Stacking of close-packed layers, with J₁, J₂ and J₄

An infinite stack of close-packed layers has each layer in position A, B or C, unlike the one below. Let σᵢ = +1 if the step to layer i is A→B, B→C or C→A, and −1 otherwise. The energy is the sum over i of w = −J₁σᵢ₋₁σᵢ − J₂σᵢ₋₂σᵢ − J₄σᵢ₋₄σᵢ. Bound the least energy per layer, E₀, over all sequences, for (J₁, J₂, J₄) = (1, 3, −2), (−2, −3, −1) and (−3, −1, −2).

Call a layer h if its two neighbours have the same position, and c otherwise. Then σ changes sign exactly at the h layers, so the letters fix every term. A sequence is a walk v → v′ on 8 states, the last three symbols, and w(x) is the cost of appending x. For any function u, u(v′) − u(v) telescopes, so E₀ ≥ min [w + u(v′) − u(v)] over all steps. Any cycle's mean cost is an upper bound, and the best u reaches the minimum mean cycle.

For (1, 3, −2), no step is cheaper than appending c to chc, so E₀ ≥ −1 − 3 − 2 = −6. Howard's policy iteration chooses one step p from each state, at first the cheapest. It keeps the best cycle, reroutes the states that miss it, and solves u(v) = w − (cycle mean) + u(v′) along p. The next round takes the steps of least w + u(v′). The table gives each round's p, after rerouting, and its u.

v | w(c) | w(h) | p₁ | u₁ | p₂ | u₂
ccc | −2 | 2 | c | 0 | h | 0
cch | 0 | 0 | c | −6 | c | −9/2
chc | −6 | 6 | c | −8 | c | −7
chh | 4 | −4 | h | −4 | h | −2
hcc | −6 | 6 | c | −4 | c | −7/2
hch | 4 | −4 | h | −6 | h | −7/2
hhc | −2 | 2 | c | −4 | c | −3
hhh | 0 | 0 | c | −2 | c | −1/2

Gaps are relative to the full range of the energy per layer, from the minimum to the maximum mean cycle, 15/2.
Round 1: repeating (c) = 3C gives E₀ ≤ −2. The worst step, ccc → cch, gives E₀ ≥ 2 − 6 = −4, a gap of 27%.
Round 2: repeating (hccc) = 8H gives E₀ ≤ −5/2. Take u = u₂. Then no excess Δ = w + u(v′) − u(v) + 5/2 is negative:

v | u | Δ(c) | Δ(h)
ccc | 0 | 1/2 | 0
cch | −9/2 | 0 | 5
chc | −7 | 0 | 12
chh | −2 | 11/2 | 0
hcc | −7/2 | 0 | 15/2
hch | −7/2 | 3 | 0
hhc | −3 | 0 | 4
hhh | −1/2 | 0 | 5/2

Δ vanishes along cch → chc → hcc → ccc → cch, which repeats (ccch), the polytype 8H with layers ABCABACB, so E₀ = (2J₄ − J₁)/2 = −5/2. No other cycle ties. A cheapest fault, …(ccch) cccch (ccch)…, pays 1/2 on ccc → ccc. Now vary J₂ alone. As E₀ is concave, certificates at the crossings and limits (not shown) prove the whole table.

a ground state | E₀ | range
(ch) = 4H | 2 + J₂ | J₂ ≤ −9/2
(ccch) = 8H | −5/2 | −9/2 ≤ J₂ ≤ 7/2
(c) = 3C | 1 − J₂ | J₂ ≥ 7/2

For (−2, −3, −1), no step is cheaper than appending h to ccc, so E₀ ≥ −2 − 3 − 1 = −6.

v | w(c) | w(h) | p₁ | u₁
ccc | 6 | −6 | h | −4
cch | −2 | 2 | c | 0
chc | 4 | −4 | h | 0
chh | 0 | 0 | c | 0
hcc | 4 | −4 | h | −2
hch | 0 | 0 | c | 2
hhc | 6 | −6 | h | −2
hhh | −2 | 2 | c | −2

Round 1: repeating (hc) = 4H gives E₀ ≤ −2. Take u = u₁. Then no excess Δ = w + u(v′) − u(v) + 2 is negative:

v | u | Δ(c) | Δ(h)
ccc | −4 | 8 | 0
cch | 0 | 0 | 4
chc | 0 | 4 | 0
chh | 0 | 0 | 0
hcc | −2 | 4 | 0
hch | 2 | 0 | 0
hhc | −2 | 8 | 0
hhh | −2 | 0 | 4

Δ vanishes along hch → chc → hch, which repeats (ch), the polytype 4H with layers ABCB, so E₀ = J₂ − J₄ = −2. Other cycles, such as (chh) = 9R and (chhh) = 8H, have no excess either. In all, 7 steps on 5 states lie on such cycles. The largest eigenvalue of their adjacency matrix is the root 1.4656 of x³ − x² − 1, whose logarithm, 0.382, is the residual entropy per layer. Now vary J₂ alone.

a ground state | E₀ | range
(ch) = 4H | 1 + J₂ | J₂ ≤ −3
(chhh) = 8H | −2 | −3 ≤ J₂ ≤ 1
(h) = 2H | −1 − J₂ | J₂ ≥ 1

For (−3, −1, −2), no step is cheaper than appending h to ccc, so E₀ ≥ −3 − 1 − 2 = −6.

v | w(c) | w(h) | p₁ | u₁ | p₂ | u₂
ccc | 6 | −6 | h | 2 | h | 1
cch | 0 | 0 | c | 9/2 | h | 7/2
chc | 2 | −2 | h | 1 | h | 1
chh | 4 | −4 | h | 0 | h | 0
hcc | 2 | −2 | h | 6 | h | 5
hch | 4 | −4 | h | −1/2 | h | −1/2
hhc | 6 | −6 | h | −3 | h | −3
hhh | 0 | 0 | c | 1/2 | c | 1/2

Gaps are relative to the full range, 19/2.
Round 1: repeating (hchh) = 8H gives E₀ ≤ −7/2. The worst step, cch → chh, gives E₀ ≥ −9/2, a gap of 11%.
Round 2: repeating (hchh) = 8H gives E₀ ≤ −7/2. Take u = u₂. Then no excess Δ = w + u(v′) − u(v) + 7/2 is negative:

v | u | Δ(c) | Δ(h)
ccc | 1 | 19/2 | 0
cch | 7/2 | 1 | 0
chc | 1 | 19/2 | 0
chh | 0 | 9/2 | 0
hcc | 5 | 3/2 | 0
hch | −1/2 | 9 | 0
hhc | −3 | 35/2 | 0
hhh | 1/2 | 0 | 7/2

Δ vanishes along hhh → hhc → hch → chh → hhh, which repeats (chhh), the polytype 8H with layers ABCBCBAB, so E₀ = (J₁ + 2J₄)/2 = −7/2. No other cycle ties. A cheapest fault, …(chhh) h (chhh)…, pays 7/2 on hhh → hhh. Now vary J₂ alone.

a ground state | E₀ | range
(ch) = 4H | 2 + J₂ | J₂ ≤ −11/2
(chhh) = 8H | −7/2 | −11/2 ≤ J₂ ≤ 5/2
(h) = 2H | −1 − J₂ | J₂ ≥ 5/2